An exciton moving across a magnetic field

An electron and a hole with mass ratio m_h/m_e = 7 have pseudomomentum K = 0.4 across a field B = 0.2, which puts their guiding centres K/B = 2 apart. In units with reduced mass and Coulomb coupling 1, their relative motion has H = ½(p + A)² + 0.0021875(x − 2)² + 0.0021875y² − 1/r, with A = (−0.075y, 0.075x, 0). Enclose E, the lowest level with even parity under z → −z, in the 3D continuum.

Bounds, including intermediate ones, are rounded outwards (lower ones down, upper ones up). Gaps and percentages come from the printed numbers.

Expanded, H = H₀ − 1/r with H₀ = ½p² + 0.005ρ² − 0.00875x + 0.075L_z + 0.00875, where ρ² = x² + y². Its normal modes have Ω⁴ − 0.03125Ω² + 1.914e-5 = 0, or Ω = 0.025 and 0.175, and motion along z is free. So its spectrum in the sector starts at E₀ = 0.1.

By the diamagnetic inequality, 0.4975(p + A)² − 1/r ≥ −0.5/0.995. The rest of H is at least 0.0046, so E ≥ −0.4980. Giving 0.205p² to the attraction puts its level n = 1 at −0.5/0.41. Then H₀ − 0.205p² has Ω⁴ − 0.02305Ω² + 7.5625e-8 = 0, or Ω = 0.001811 and 0.1518; and a classical minimum of −0.07338, so it's at least 0.0034. Together, E ≥ −1.2162. From above, the trial function e^(−λr) with nℓ, m = 1s, 0 has ⟨H⟩ = 0.5λ² − λ + 0.00875 + 0.01/λ², and λ = 1 gives E ≤ −0.4812.

To prove E ≥ ε, show that H − ε has no negative eigenvalue. For a share t of the kinetic energy, write H − ε = [t(p² + λ²)/2 − 1/r] + W. The bracket is diagonal in the Sturmians, which are Coulomb functions with the common exponent λ and ⟨1/r⟩ = 1. Its entries are tλn − 1, with n = radial nodes + ℓ + 1, so only the first few are negative. If W ≥ 0, then W ≥ WP(PWP)⁻¹PW for any projector P (Aronszajn), and with P on a few Sturmians that leaves a finite matrix. For one function φ, with w = ⟨s, Wφ⟩ on each Sturmian s, the determinant changes sign, so that one negative eigenvalue is lifted, if ⟨φ, Wφ⟩ + Σw²/(tλn − 1) < 0. Sturmians left out of a table have w = 0.

Take t = 0.43, λ = 1.2 and ε = −0.59. Then H₀ − 0.215p² has Ω⁴ − 0.02265Ω² + 5.625e-9 = 0, or Ω = 4.98344e-4 and 0.150498; and a classical minimum of −0.282188, so it's at least −0.20669. That is at least ε + tλ²/2 = −0.2804, so W ≥ 0. For the single Sturmian φ with nℓ, m = 1s, 0, which L_z annihilates,
  Wφ = [0.684/r − 0.12125 + 0.005ρ² − 0.00875x]φ.
The table has each operator's element between s and φ at λ = 1. By scaling, w is their sum with the weights −0.12125/1.2 ≈ −0.10104, 0.005/1.2³ ≈ 0.0028935 and −0.00875/1.2² ≈ −0.0060764, plus 0.684 for s = φ.
s (nℓ, m) | overlap | ρ² | x | w | tλn − 1 | w²/(tλn − 1)
1s, 0 | 1 | 2 | 0 | 0.5887 | −0.484 | −0.7160
2s, 0 | −√2/2 | −3√2 | 0 | 0.05917 | 0.032 | 0.1094
2p, 1 | 0 | 0 | −1 | 0.006076 | 0.032 | 0.0012
2p, −1 | 0 | 0 | 1 | −0.006076 | 0.032 | 0.0012
3s, 0 | 0 | 2√3 | 0 | 0.01002 | 0.548 | 1.8e-4
3p, 1 | 0 | 0 | 1/2 | −0.003038 | 0.548 | 1.7e-5
3p, −1 | 0 | 0 | −1/2 | 0.003038 | 0.548 | 1.7e-5
3d, 0 | 0 | −√6 | 0 | −0.007088 | 0.548 | 9.2e-5
4s, 0 | 0 | −1 | 0 | −0.002894 | 1.064 | 7.9e-6
4d, 0 | 0 | 1 | 0 | 0.002894 | 1.064 | 7.9e-6
The last column and ⟨φ, Wφ⟩ = 0.5887 add up to −0.015 < 0. That lifts the bracket's only negative entry, so E ≥ −0.59.

A mixture φ = Σ c·s does better, at t = 0.42, λ = 1.3 and ε = −0.486. Then H₀ − 0.21p² has Ω⁴ − 0.02285Ω² + 3.0625e-8 = 0, or Ω = 0.00115773 and 0.151158; and a classical minimum of −0.118125, so it's at least −0.041968. That covers ε + tλ²/2 = −0.1311. With ⟨X⟩ for ⟨s, Xφ⟩ at λ = 1.3,
  w = ⟨s, Wφ⟩ = 0.754·n·c − 0.35025⟨1⟩ + 0.005⟨ρ²⟩ − 0.00875⟨x⟩, as L_z annihilates φ.
s (nℓ, m) | c | ⟨1⟩ | ⟨ρ²⟩ | ⟨x⟩ | w | tλn − 1 | w²/(tλn − 1)
1s, 0 | 6 | 5.1593 | 7.3931 | 0 | 2.7539 | −0.454 | −16.705
2s, 0 | −1 | −4.80203 | −17.9590 | 0 | 0.084116 | 0.092 | 0.0769
2p, 1 | 0 | 0 | 0 | −4.8055 | 0.042048 | 0.092 | 0.0192
2p, −1 | 0 | 0 | 0 | 4.8055 | −0.042048 | 0.092 | 0.0192
3s, 0 | 0 | 0.94211 | 18.380 | 0 | −0.23807 | 0.638 | 0.0888
3p, 1 | 0 | 0 | 0 | 3.4488 | −0.030177 | 0.638 | 0.00143
3p, −1 | 0 | 0 | 0 | −3.4488 | 0.030177 | 0.638 | 0.00143
3d, 0 | 0 | 0 | −10.6314 | 0 | −0.053157 | 0.638 | 0.00443
4s, 0 | 0 | 0 | −8.5243 | 0 | −0.042622 | 1.184 | 0.00153
4p, 1 | 0 | 0 | 0 | −0.66156 | 0.0057887 | 1.184 | 2.83e-5
4p, −1 | 0 | 0 | 0 | 0.66156 | −0.0057887 | 1.184 | 2.83e-5
4d, 0 | 0 | 0 | 6.5932 | 0 | 0.032966 | 1.184 | 9.18e-4
5s, 0 | 0 | 0 | 1.43936 | 0 | 0.0071968 | 1.73 | 2.99e-5
5d, 0 | 0 | 0 | −1.20426 | 0 | −0.0060213 | 1.73 | 2.10e-5
Here Σ cw = 16.44 and the last column sums to −16.49. Their total is negative, so E ≥ −0.486.

Now P takes all Sturmians with n ≤ N. The upper bound is Rayleigh–Ritz's in the same shells, with its own λ, and both are checked in interval arithmetic.
N | functions | λ | t | lower | upper | gap/binding | seconds, given λ
1 | 1 | 1.7 | 0.41 | −0.59 | −0.481 | 0.19 | 0.03
2 | 4 | 1.2 | 0.42 | −0.48226 | −0.481713 | 9.4e-4 | 0.04
3 | 10 | 1 | 0.43 | −0.481802 | −0.4817751 | 4.6e-5 | 0.02
5 | 35 | 1 | 0.43 | −0.48178123 | −0.48178112 | 1.9e-7 | 0.03
The binding energy obeys 0.58178112 ≤ E₀ − E ≤ 0.58178123, and relative gaps use its lower end. The earlier lower bounds fall short of the best upper one by 2.8% (diamagnetic inequality), 126% (shared kinetic energy), 19% (one-function projection) and 0.73% (mixture).

Perturbation theory from −1/2 adds 0.01875 at first order, and −3.583e-4 (ℓ = 0), −1.723e-4 (ℓ = 1) and −8.333e-5 (ℓ = 2) at second order. Its total, −0.4818639, is below the best lower bound by 0.014% of the binding energy.

The best Ritz function's moments (uncertified), with the first trial's in brackets, are ⟨1/r⟩ ≈ 1.02 (1.00), ⟨x²⟩ ≈ 0.932 (1.00), ⟨y²⟩ ≈ 0.929 (1.00), ⟨z²⟩ ≈ 0.969 (1.00), ⟨x⟩ ≈ 0.0342 (0) and ⟨L_z⟩ ≈ −1.09e-4 (0). The weights of ℓ = 0, 1 and 2 are 0.99956, 3.4e-4 and 9.9e-5.

Other levels, bounded the same way:
sector | level | lower | upper | level − E ≥ | ≤
odd in z | 1 | −0.07846 | −0.07845 | 0.40332 | 0.40334

Varying K/B, which leaves E₀ the same:
K/B | binding at least | at most
0.2 | 0.59029 | 0.59032
1.2 | 0.58727 | 0.58731
2 | 0.58178 | 0.58179
2.6 | 0.57584 | 0.57588